The low levels of Be₂He₂H₃¹⁴⁺ as a piece of the triangular lattice

Nuclei 1–7, of charges 1, 2, 2, 1, 1, 4, 4, are fixed in the xy plane at (0,2), (1,1), (1,3), (2,0), (2,4), (3,1) and (3,3), with x in units of 0.3 and y in units of 0.3√3. An electron in ℝ³, at distances r₁, …, r₇ from them, has H = −½Δ − 1/r₁ − 2/r₂ − 2/r₃ − 1/r₄ − 1/r₅ − 4/r₆ − 4/r₇ in atomic units. Which levels lie below −11.52, and in what order?

Bounds are rounded outwards (lower ones down, upper ones up). Gaps come from the printed bounds.

The point group C₂v makes the sites within {2,3}, {4,5} and {6,7} equivalent. Its 4 symmetry sectors are named here by a function that belongs to each, about the centroid, (s) being the invariant one. The second level of (s) is called 2(s). One s orbital on each of the 7 sites spans 4×(s) and 3×(y), and the 21 p orbitals span 7×(s), 7×(y), 4×(z) and 3×(yz).

The table gives the distances Rᵢⱼ and, from their unrounded values, the potential of the other charges Zⱼ and ⟨H⟩ (rounded up) in each nucleus's own 1s orbital.
site | to 1 | to 2 | to 3 | to 4 | to 5 | to 6 | to 7 | Σ Zⱼ/Rᵢⱼ | 1s energy
1 | 0 | 0.6 | 0.6 | 1.2 | 1.2 | 1.04 | 1.04 | 16.0 | −11.0
2 | 0.6 | 0 | 1.04 | 0.6 | 1.59 | 0.6 | 1.2 | 15.9 | −15.7
4 | 1.2 | 0.6 | 1.59 | 0 | 2.08 | 0.6 | 1.59 | 15.1 | −10.1
6 | 1.04 | 0.6 | 1.2 | 0.6 | 1.59 | 0 | 1.04 | 12.1 | −19.9

By Birman–Schwinger, the levels below −(4.8)²/2 are as many as the eigenvalues above 4.8 of Σ ZᵢPᵢₙ/n, where Zᵢ is site i's charge and Pᵢₙ projects on its shell n of Sturmians (hydrogen orbitals with exponent 4.8) in the inner product of −½Δ + 11.52. Past shell N, replacing 1/n by 0 can only lower that count, and by 1/(N+1) only raise it. The larger count is finite once 15/(N+1) < 4.8, from N = 3 on. Interval arithmetic gives these numbers of levels in each sector, and of states in all:
N | (s) | (y) | (z) | others | states | time
2 | ≥1 | ≥0 | ≥0 | ≥0 | ≥1 | 20 ms
3 | 1–5 | 1–3 | 0–1 | 0–1 | 2–10 | 60 ms
4 | 2–3 | 1–2 | 0–1 | 0 | 3–6 | 60 ms
6 | 3 | 2 | 1 | 0 | 6 | 0.2 s
So exactly 6 states, not counting spin, lie below −11.52.

Moving the exponent from 4.8 until a count changes encloses each level E.
level | N=4 (0.3 s) | N=8 (1.6 s) | N=11 (10 s) | functions | last gap/(−E)
1(s) | [−22.5, −19.0] | [−21.30, −20.89] | [−21.21, −21.04] | 1019 | 0.8%
2(s) | [−16.3, −13.2] | [−15.29, −14.99] | [−15.23, −15.11] | 1019 | 0.8%
3(s) | [−13.4, −9.3] | [−12.61, −12.43] | [−12.582, −12.537] | 1019 | 0.4%
1(y) | [−21.6, −16.2] | [−19.95, −19.35] | [−19.82, −19.57] | 983 | 1%
2(y) | [−14.5, −9.1] | [−13.06, −12.57] | [−12.96, −12.78] | 983 | 1%
1(z) | [−12.7, −11.3] | [−12.452, −12.404] | [−12.446, −12.434] | 785 | 0.1%
Of 11 pairs of levels in different sectors, these columns order 5, 9 and 11. N = 11 proves 1(s) < 1(y) < 2(s) < 2(y) < 3(s) < 1(z).

The first excitation, to 1(y), costs between 1.22 and 1.64.

With all lengths times 0.5, N = 11 gives 1(s) in [−34.100, −34.051], 1(y) in [−26.822, −26.734], 2(s) in [−20.677, −20.638], 2(y) in [−13.676, −13.604], 3(s) in [−15.126, −15.107] and 1(z) in [−17.8213, −17.8160]. So on the way 2(y) crosses 3(s), 2(y) crosses 1(z) and 3(s) crosses 1(z).